Two bosons on a ring with two barriers

Two bosons (ħ = m = 1) move in the continuum on a ring of circumference 10, with −5 ≤ x ≤ 5, in the potential v(x) = χ[−2.75, −2.25] + 0.2χ[2.25, 2.75], where χ is 1 on its interval and 0 elsewhere. They have the Rydberg-dressed repulsion w(r) = 2/[1 + (r/2)⁶] along the chord r = (10/π)|sin(πΔx/10)|. E is the lowest level without flux. What does a flux Φ of half a quantum do?

Bounds, including those on w and one-particle levels, are rounded outwards (lower ones down, upper ones up). Tabulated gaps come from the printed numbers.

The lowest one-particle levels are:
Φ | orbital | free wavenumber | energy to first order in v | certified at least
0 | 1 | 0 | 0 + 0.060 | 0.040
0 | 2, 3 | ±(1/5)π | 0.197 + 0.060 ± 0.059 | 0.198, 0.300
0 | 4, 5 | ±(2/5)π | 0.790 + 0.060 ± 0.056 | 0.793, 0.905
½ | 1, 2 | ±(1/10)π | 0.049 + 0.060 ± 0.040 | 0.067, 0.116
Dropping w gives E ≥ 2 × 0.040 = 0.080, and w ≥ w(10/π) ≥ 0.115 raises that to 0.195.

A preliminary trial state gives E ≤ 0.47. Bazley's inequality w ≥ P[P(w + c)⁻¹P]⁻¹P − c holds for any projection P and shift c > 0. If P keeps the orbital products with energy under the cutoff 0.47 + c, all others stay at or above 0.47, and a finite matrix gives the bound. For the orbitals (1,1) alone, ⟨w⟩ ≈ 0.999 would become 1/2.588 − 0.02 ≈ 0.366 at c = 0.02. The cutoff 0.49 keeps (1,1), (1,2), (1,3) and (2,2), where 1/(w + 0.02) ≈ [[2.588, 0, −0.664, −1.765], [0, 1.016, 0, 0], [−0.664, 0, 1.435, 0.650], [−1.765, 0, 0.650, 3.038]]. From unrounded entries and orbital energies, H becomes [[0.729, 0, 0.147, 0.356], [0, 1.204, 0, 0], [0.147, 0, 1.126, −0.087], [0.356, 0, −0.087, 0.931]], which gives 0.419. The final trial state's main configurations in the first eight orbitals have these uncertified weights.
orbitals | energy | in that matrix's lowest state | in the final trial state
(1,1) | 2 × 0.040 = 0.080 | 0.6076 | 0.5715
(2,2) | 2 × 0.198 = 0.396 | 0.3378 | 0.2938
(3,3) | 2 × 0.300 = 0.600 | left out | 0.0753
(1,3) | 0.040 + 0.300 = 0.340 | 0.0546 | 0.0486
(4,4) | 2 × 0.793 = 1.586 | left out | 0.0040
(1,5) | 0.040 + 0.905 = 0.945 | left out | 0.0030
(5,5) | 2 × 0.905 = 1.810 | left out | 0.0020
all others | – | under 0.0005 | 0.0018

Rayleigh–Ritz gives upper bounds, and gaps are relative to w's effect, 0.380.
c | cutoff | states | lower | upper | gap | time
0.02 | 0.49 | 4 | 0.41 | 0.58 | 45% | 20 ms
1 | 1.47 | 12 | 0.458 | 0.475 | 4.5% | 20 ms
3 | 3.47 | 29 | 0.46031 | 0.46108 | 0.20% | 30 ms
10 | 10.47 | 90 | 0.4603900 | 0.4604000 | 0.0026% | 30 ms
At the fixed cutoff 3.47, c = 0.15 gives 0.457472, c = 1.5 gives 0.459811, c = 3 gives 0.460317 and c = 3.3 gives only the omitted states' 3.47 − 3.3 = 0.17. Altogether 0.4603900 ≤ E ≤ 0.4604000. Even without w, the enclosures of the orbital energies would leave a gap of 7.2×10⁻⁶.

The same method encloses the other state.
state | bound without w | main orbitals and weight | lower | upper | minus E
lowest level at Φ = ½ | 0.134 | (2,2), 39% | 0.5050277 | 0.5050334 | [0.0446277, 0.0446434]
The flux raises the ground state by between 0.0446277 and 0.0446434.

Other repulsions give:
w | ground state at Φ = 0 | at Φ = ½ | shift
0.2/[1 + (r/2)⁶] | [0.16610, 0.16612] | [0.22756, 0.22757] | [0.06144, 0.06147]
0.5/[1 + (r/2)⁶] | [0.24900, 0.24902] | [0.30430, 0.30431] | [0.05528, 0.05531]
1/[1 + (r/2)⁶] | [0.33668, 0.33670] | [0.38538, 0.38540] | [0.04868, 0.04872]
3/[1 + (r/2)⁶] | [0.56353, 0.56355] | [0.60666, 0.60667] | [0.04311, 0.04314]